Electron capture from Be³⁺ (n = 3) into Al¹²⁺ (n = 8)

An electron in ℝ³ has H = −½Δ − 13/r_A − 4/r_B in atomic units, with A and B fixed R apart. In ξ = (r_A+r_B)/R and η = (r_B−r_A)/R, the level 10mσ of AlBe¹⁶⁺ has axial angular momentum m = 0, no node in ξ and 9 nodes in η, and 11nσ has one more in η (the names are those of the united atom). How close do their energies E come for 15 ≤ R ≤ 25?

Bounds are rounded outwards (lower ones down, upper ones up). Percentages and the tables' bounds on the gap come from the printed numbers.

A's n = 8 parabolic state with n₁ = 0, n₂ = 7 has E ≈ −169/128 − 4/R − 336/(13R²) − 175.0/R³, and B's n = 3 state with n₂ = 2 has E ≈ −8/9 − 13/R − 117/(4R²) − 117/(2R³). To order 1/R these uncertified curves meet at 9/(497/1152) = 20.9, and with all their terms at 20.6. Their combinations have 7 + 2 = 9 or 10 nodes in η.

With E = −2p²/R², 2r_Ar_B(H−E) is the sum of X = −∂(ξ²−1)∂ + p²(ξ²−1) − 17Rξ on ξ > 1 and Y = −∂(1−η²)∂ + p²(1−η²) − 9Rη on |η| < 1. Both levels use X's lowest eigenvalue α, with Y's tenth or eleventh β. Those never coincide, so 10mσ and 11nσ can't cross. As α + β grows with p and vanishes at a level, the level is above a trial energy exactly when α + β > 0 there. On Laguerre and Legendre series, X and Y are diagonal plus a sum of squares. Dropping the squares beyond a cut gives exact floors under α and β, and zeroing the coefficients beyond it gives ceilings.
At R = 20.2 and p = 18.17, 10mσ has α ≤ −316.7 and β ≤ 316.5, so α + β ≤ −0.2, and 11nσ has α ≥ −316.8 and β ≥ 316.9, so α + β ≥ 0.1. In Y, 330.1(1−η²) − 181.8η crests at η = −0.28 with the value 355.1, 38.6 above 10mσ's β ≈ 316.5, so the electron has to tunnel from B to A.

At 20.2, cuts at N Laguerre and L Legendre terms give:
N | L | 10mσ | 11nσ | apart by at least | time
2 | 18 | [−3.48, −1.61] | [−2.68, −1.45] | overlap | 20 ms
2 | 20 | [−2.66, −1.61] | [−2.02, −1.52] | overlap | 20 ms
2 | 23 | [−1.698, −1.618] | [−1.672, −1.600] | overlap | 20 ms
3 | 26 | [−1.6231, −1.6202] | [−1.6179, −1.6164] | 0.0023 | 30 ms
3 | 29 | [−1.62082, −1.62061] | [−1.61706, −1.61684] | 0.00355 | 20 ms
4 | 29 | [−1.62065, −1.62062] | [−1.61688, −1.61684] | 0.00374 | 30 ms

From 15 to 25 the two trade places. The last column has each one's probability (uncertified) of being on B's side of the crest in Y's potential.
R | 10mσ | 11nσ | gap ≤ | on B
15 | [−1.94, −1.93] | [−1.80, −1.79] | 0.15 | 0.84, 0.22
19.7 | [−1.641, −1.640] | [−1.631, −1.630] | 0.011 | 0.91, 0.09
20 | [−1.6281, −1.6280] | [−1.6228, −1.6227] | 0.0054 | 0.78, 0.22
20.2 | [−1.620626, −1.620625] | [−1.616853, −1.616852] | 0.00378 | 0.41, 0.59
20.4 | [−1.6150, −1.6149] | [−1.6097, −1.6096] | 0.0054 | 0.10, 0.90
20.7 | [−1.6080, −1.6079] | [−1.5980, −1.5979] | 0.011 | 0.02, 0.98
25 | [−1.539, −1.538] | [−1.462, −1.461] | 0.078 | <0.01, >0.99

A table says nothing between its rows, but the product RE falls as R grows, by the virial theorem. So on a stretch [x, y] the gap is at least (y × 11nσ's floor at y − x × 10mσ's ceiling at x)/y. For instance,
on [23.8, 25], (23.8×1.554 − 25×1.462)/25 ≥ 0.0174;
on [22.91, 23.8], (22.91×1.567 − 23.8×1.495)/23.8 ≥ 0.0134;
on [22.24, 22.91], (22.24×1.578 − 22.91×1.521)/22.91 ≥ 0.0108;
on [20.208, 20.237], (20.208×1.6203 − 20.237×1.6157)/20.237 ≥ 0.00227;
on [20.179, 20.208], (20.179×1.6213 − 20.208×1.6166)/20.208 ≥ 0.00237;
on [20.149, 20.179], (20.149×1.6223 − 20.179×1.6176)/20.179 ≥ 0.00228;
on [15.7, 17.02], (15.7×1.88 − 17.02×1.715)/17.02 ≥ 0.0191;
on [15, 15.7], (15×1.93 − 15.7×1.77)/15.7 ≥ 0.0739.
34 stretches prove a gap of at least 0.00200, 69 stretches (2.6 s) prove 0.00350, and 121 stretches (3.9 s) prove 0.00370. So the least gap is in [0.00370, 0.00378], which fixes it to 2.2%; its top end is 0.43% of Be³⁺'s n = 3 binding energy.

The slopes of the two series differ by 9/R² + 6.81/R³ − 349/R⁴ = 0.0208 at R = 20.2. With that, Landau–Zener theory (no bound) gives even odds of capture in one passage at the radial speed π(0.00378)²/(2 ln 2 × 0.0208) = 0.0016.